Bottom of the lowest band, from local energies, in a centred rectangular lattice with plane group c2mm

A particle in the infinite continuum has H = −∇² + V, where

V = −0.6 C₁
C₁ = cos x cos y

The coordinates are the phases bᵢ·r of the conventional cell's reciprocal basis, so ∇² = ∂x² + 0.5∂y², with energies in units of ħ²b₁²/2m. Reciprocal vectors G = (h, j) have integer entries with h + j even, and |G|² = h² + 0.5j². Bound the least energy E₀, which is measured from V's mean.

Bounds are rounded outwards (lower ones down, upper ones up). Percentages come from the printed numbers.

Term by term, V ≥ v = −(0.6×1) = −0.6. To improve on E₀ ≥ −0.6, write H = (∇ + ∇S)†·(∇ + ∇S) + ε, with S real and periodic. Here ε = V + ∇²S − |∇S|² is the local energy of exp(−S). The first term is nonnegative and annihilates exp(−S), so min ε ≤ E₀ ≤ max ε (Barta).

Build S from C₁. Each symmetrized wave C below has −∇²C = tC, so its coefficient in ∇Cᵢ·∇Cⱼ is that in CᵢCⱼ times (tᵢ + tⱼ − t)/2.

wave | t | size at most
C₁ | 1.5 | 1
C₂ = cos 2y | 2 | 1
C₃ = cos 2x | 4 | 1
C₄ = cos 2x cos 2y | 6 | 1

C₁² = 1/4 + (1/4) C₂ + (1/4) C₃ + (1/4) C₄, so |∇C₁|² = 3/8 + (1/8) C₂ − (1/8) C₃ − (3/8) C₄

For S = s₁C₁, ε has mean −0.375 s₁², and its terms include C₁ times −0.6 − 1.5 s₁.

The coefficient −0.4 would make ∇²S cancel V. Taking just that, S = −0.4 C₁ gives
ε = −0.06 − 0.02 C₂ + 0.02 C₃ + 0.06 C₄.
The waves add up to at most 0.10000 in size, so E₀ ≥ −0.1600.

Tuned for the true minimum, S = −0.34 C₁ gives
ε = −0.04335 − 0.09 C₁ − 0.01445 C₂ + 0.01445 C₃ + 0.04335 C₄.
At (π/2, 0), ε ≈ −0.1156, and subdivision proves −0.1332 ≤ ε ≤ 0.091 everywhere.

Since min ε is concave in S, it can be maximized numerically, and then proved by subdivision. The listed waves join S in order of their terms' sizes in the last ε above. The shortfall is measured from the upper end of −0.05912013 ≤ E₀ ≤ −0.05912012, which Ritz's method and a Schur complement give in 514 fully symmetric functions (the ground state is positive, so it has that symmetry).

waves in S | rounded coefficient of C₁ | E₀ ≥ | relative shortfall | time
C₁ | −0.34 | −0.1332 | 125% | 14 ms
+ C₂, C₄ | −0.38 | −0.0779 | 32% | 38 ms
+ C₃ | −0.39 | −0.0673 | 14% | 20 ms
+ 4 more from the previous row's ε | −0.40 | −0.05994 | 1.4% | 41 ms
+ 8 more from the previous row's ε | −0.40 | −0.059163 | 0.073% | 86 ms
+ 16 more from the previous row's ε | −0.40 | −0.05912031 | 0.00032% | 0.2 s

Add one wave to C₁ and optimize again. C₂ with a rounded coefficient of −0.014 gives E₀ ≥ −0.1067 (removing 36% of the shortfall), C₃ with 0.0076 gives −0.1070 (35%) and C₄ with 0.011 gives −0.0858 (64%).

Second-order perturbation theory gives −0.6²×(1/4)/1.5 ≈ −0.06000, which is provably too low, by about 1.5% of |E₀|.